The shared proton in the enol of 2-cyanomalonaldehyde

In the enol of 2-cyanomalonaldehyde (SMILES N#C/C(C=O)=C/O), let x be the part of the nuclei's displacement that changes sign when the proton moves from one O to the other, and y the accompanying part that does not, in mass-weighted units of 0.348 and 0.480 √u Å. In cm⁻¹, on the whole plane,

H = −139 ∂²/∂x² − 73.2 ∂²/∂y² + V(x) + 2010(y − x²)², V = −1829.6x² + 995.4x⁴.

The surface was fitted to MP2/def2-TZVP energies near the valley, for |x| ≤ 1 (rms error 40 cm⁻¹); the rounded numbers define H. With other modes frozen and an approximate barrier, its splittings can be far from the molecule's. Bound the lowest levels that are even and odd in x, E₀ and E₁, and δ = E₁ − E₀. All claims are about this model, not about experiment.

Bounds, including intermediate ones, derived ones and any figure marked "at least", are rounded outwards (lower ones down, upper ones up). Percentages and values of δ come from the printed numbers.

The valley y = x² has minima of −840.7 at x = ±0.959. At each x, the motion in y is an oscillator with ground energy √(73.2·2010) ≥ 383.577. Replacing it by that number lowers H (Brattsev and Epstein's form of the Born–Oppenheimer bound). The remaining −139 d²/dx² + V has certified levels above −304.850 and −124.121, so E₀ and E₁ are at least 78.727 and 259.456.

The same oscillator state, f(x)exp(−a(y − x²)²/2) with a = √(2010/73.2), gives Born and Huang's upper bounds. Its dependence on x adds 2·139·ax² ≤ 1456.8x² to V, and the levels are at most 592.244 and 1218.596. Holding the Gaussian at y = 0.29 instead turns V into 169.041 − 2995.4x² + 3005.4x⁴, and gives 396.097 and 822.977.

For a convergent lower bound, set aside 0.2 of the spring as a fixed oscillator:

2010(y − x²)² = 402(y − 0.29)² + 1608S² − (402/0.8)(x² − 0.29)², S = y − 0.29 − (x² − 0.29)/0.8.

V plus the negative term is about −16056.58 + 4080.91x² + 492.9(x² − 5.7)². So H is two oscillators, with quanta 1506.3 and 343.08, plus squares. Bazley and Fox's S² ≥ SPS, with P the projector on products of N states in x, of one parity, and L in y, and the like for the other square, leaves a finite matrix. The upper ends are Ritz values in (N + 1) × (L + 1) states. Past 8 × 6, each row is the tightest on E₀ of three sizes tried.

N × L | E₀ | E₁ | δ | time
3 × 2 | [−5467, 338] | [−3982, 609] | [−4320, 6076] | 20 ms
4 × 3 | [−2177, 325] | [−739, 581] | [−1064, 2758] | 20 ms
6 × 4 | [303, 318] | [550, 575] | [232, 272] | 30 ms
8 × 6 | [313.4, 315.0] | [569.6, 571.4] | [254.6, 258.0] | 40 ms
8 × 11 | [314.567, 314.586] | [570.989, 571.012] | [256.403, 256.445] | 60 ms
11 × 15 | [314.58199, 314.58221] | [571.00875, 571.00898] | [256.42654, 256.42699] | 200 ms

This passes the adiabatic lower bound at 6 × 4. Relative to the zero-point energy 1160, that bound is off by 20%, Born and Huang's by 24% and the fixed Gaussian's by 7.0%. For this model of the enol of 2-cyanomalonaldehyde, the best bounds above give 256.42654 ≤ δ ≤ 256.42699. Differences of one-sided bounds are not bounds: the valley alone gives δ ≈ 180.729 (too low), Born and Huang's state gives δ ≈ 626.352 (too high) and the fixed Gaussian gives δ ≈ 426.88 (too high). E₀ lies below the saddle's energy plus the zero-point energy in y, by at least 68.

Gaps and ratios use the printed bounds unless stated. Intermediate decimals and uncertified values are each rounded from full precision.